A donor with three different masses

The masses along x, y and z are 1, 2.5 and 10. In effective atomic units H = ½p_x² + 0.2p_y² + 0.05p_z² − 1/r. Enclose E, the lowest level with odd parity under x → −x, odd parity under y → −y and even parity under z → −z, in the 3D continuum.

Bounds are rounded outwards (lower ones down, upper ones up). Gaps and percentages come from the printed numbers.

Lowering every inverse mass to 0.1 leaves a Coulomb level with n = 3, so E ≥ −1/(2·0.1·3²) ≥ −0.5556. The kinetic energy contains 0.05(p_x² + p_y² + p_z²), 0.15(p_x² + p_y²) and 0.3p_x². Each can take part of the charge, as a Coulomb problem in 3, 2 and 1 dimensions with n ≥ 3, 5/2 and 1. Shares in the ratio 0.9 : 1.875 : 0.6 give E ≥ −1/6.75 ≥ −0.1482. From above, the trial function r² e^(−λr) with nℓ, abs(m) = 3d, 2 has ⟨H⟩ = (43/140)λ² − (1/3)λ, and λ = 0.54 gives E ≤ −0.0904.

To prove E ≥ ε, show that H − ε has no negative eigenvalue. For a share t of the kinetic energy, write H − ε = [t(p² + λ²)/2 − 1/r] + W. The bracket is diagonal in the Sturmians, which are Coulomb functions with the common exponent λ and ⟨1/r⟩ = 1. Its entries are tλn − 1, with n = radial nodes + ℓ + 1, so only the first few are negative. W is a sum of squares ‖Xψ‖². Projecting each Xψ on a few Sturmians can only lower it, and leaves a finite matrix (Bazley–Fox).

Take t = 0.1, λ = 1.7 and ε = −0.1446, so that W = 0.45p_x² + 0.15p_y² + 0.0001. Drop the last term, which is positive. Let c₁ to c₅ be ψ's coefficients on (nℓ, abs(m)) = (3d, 2), (4d, 2), (5d, 2), (5g, 4), (5g, 2). The bracket is nonnegative on all others, and on these it gives
  −0.49c₁² − 0.32c₂² − 0.15c₃² − 0.15c₄² − 0.15c₅².
Projected on n ≤ 4, the term in p_x² adds
  0.9180(c₁ + (√6/12)c₂ − (√21/42)c₃ − (5/8)c₄ + (5√7/56)c₅)²
  + 0.5738(c₂ + (√14/7)c₃ + (√6/12)c₄ − (√42/84)c₅)²
  + 0.3825(c₃)²
  + 0.3825(c₄)²
  + 0.3825(c₅)².
The term in p_y² adds
  0.3060(c₁ + (√6/12)c₂ − (√21/42)c₃ + (5/8)c₄ + (5√7/56)c₅)²
  + 0.1913(c₂ + (√14/7)c₃ − (√6/12)c₄ − (√42/84)c₅)²
  + 0.1275(c₃)²
  + 0.1275(c₄)²
  + 0.1275(c₅)².
The sum has the diagonal 0.734, 0.496, 0.593, 0.870, 0.433. Eliminating c₅ down to c₁ gives the pivots 0.433, 0.849, 0.578, 0.244, 0.063. With no negative pivots, E ≥ −0.1446.

Now every square is projected on n ≤ N + 1 and ℓ ≤ max ℓ + 1. The upper bound is Rayleigh–Ritz's on n ≤ N, with its own λ, and both are checked in interval arithmetic.
N | max ℓ | functions | λ | t | lower | upper | gap/binding | seconds, given λ
3 | 2 | 1 | 1.7 | 0.099 | −0.144 | −0.090 | 0.53 | 0.07
4 | 3 | 2 | 1.6 | 0.099 | −0.130 | −0.090 | 0.39 | 0.07
5 | 4 | 5 | 1.3 | 0.099 | −0.115 | −0.1001 | 0.15 | 0.07
7 | 6 | 14 | 1.3 | 0.099 | −0.1046 | −0.10206 | 0.025 | 0.08
9 | 8 | 30 | 1 | 0.099 | −0.10286 | −0.10250 | 0.0035 | 0.08
12 | 11 | 70 | 1.2 | 0.099 | −0.102639 | −0.102600 | 3.8e-4 | 0.1
16 | 12 | 154 | 1.5 | 0.091 | −0.1026252 | −0.1026192 | 5.8e-5 | 0.2
22 | 14 | 336 | 1.5 | 0.091 | −0.10262297 | −0.10262202 | 9.3e-6 | 0.3
30 | 17 | 672 | 1.2 | 0.099 | −0.10262269 | −0.10262251 | 1.8e-6 | 1
The binding energy obeys 0.10262251 ≤ −E ≤ 0.10262269, and relative gaps use its lower end. The earlier lower bounds fall short of the best upper one by 441% (heaviest mass), 44% (split charge) and 41% (the worked projection).

At N = 16 and ε = −0.1026252, W = 0.4545p_x² + 0.1545p_y² + 0.0045p_z² + 0.0002502. Without the term in p_x², the bound is −0.29; without p_y², the bound is −0.165; without p_z², the bound is −0.10332.

Keeping only the lowest angular momenta, at N = 16 and the same λ, with t searched afresh:
max ℓ | its weight in ψ at N = 30 (uncertified) | lower | upper
2 | 0.8407 | −0.126 | −0.090
4 | 0.1367 | −0.1055 | −0.1002
6 | 0.0193 | −0.10304 | −0.10215
8 | 0.0028 | −0.102688 | −0.102532
10 | 4.2e-4 | −0.102634 | −0.102605

The best Ritz function's moments (uncertified), with the first trial's in brackets, are ⟨1/r⟩ ≈ 0.205 (0.180), ⟨x²⟩ ≈ 23.4 (20.6), ⟨y²⟩ ≈ 13.0 (20.6), ⟨z²⟩ ≈ 1.83 (6.86), ⟨p_x²⟩ ≈ 0.112 (0.125), ⟨p_y²⟩ ≈ 0.196 (0.125) and ⟨p_z²⟩ ≈ 0.147 (0.0417).

Varying the mass along z:
mass along z | binding at least | at most
3 | 0.09195 | 0.09196
7 | 0.09983 | 0.09985
10 | 0.10262 | 0.10263
14 | 0.10497 | 0.10498

The sector's lowest level of H + gp_z² is concave in g, and its slope is the mean ⟨p_z²⟩. So the chords between lower bounds at ±g and E ≤ −0.10262251 enclose that mean.
g | lower at g | lower at −g | mean ≥ | ≤
0.01 | −0.10123888 | −0.10421065 | 0.138 | 0.159
0.002 | −0.10233166 | −0.10292177 | 0.1454 | 0.1497
0.0002 | −0.10259323 | −0.10265223 | 0.1464 | 0.1486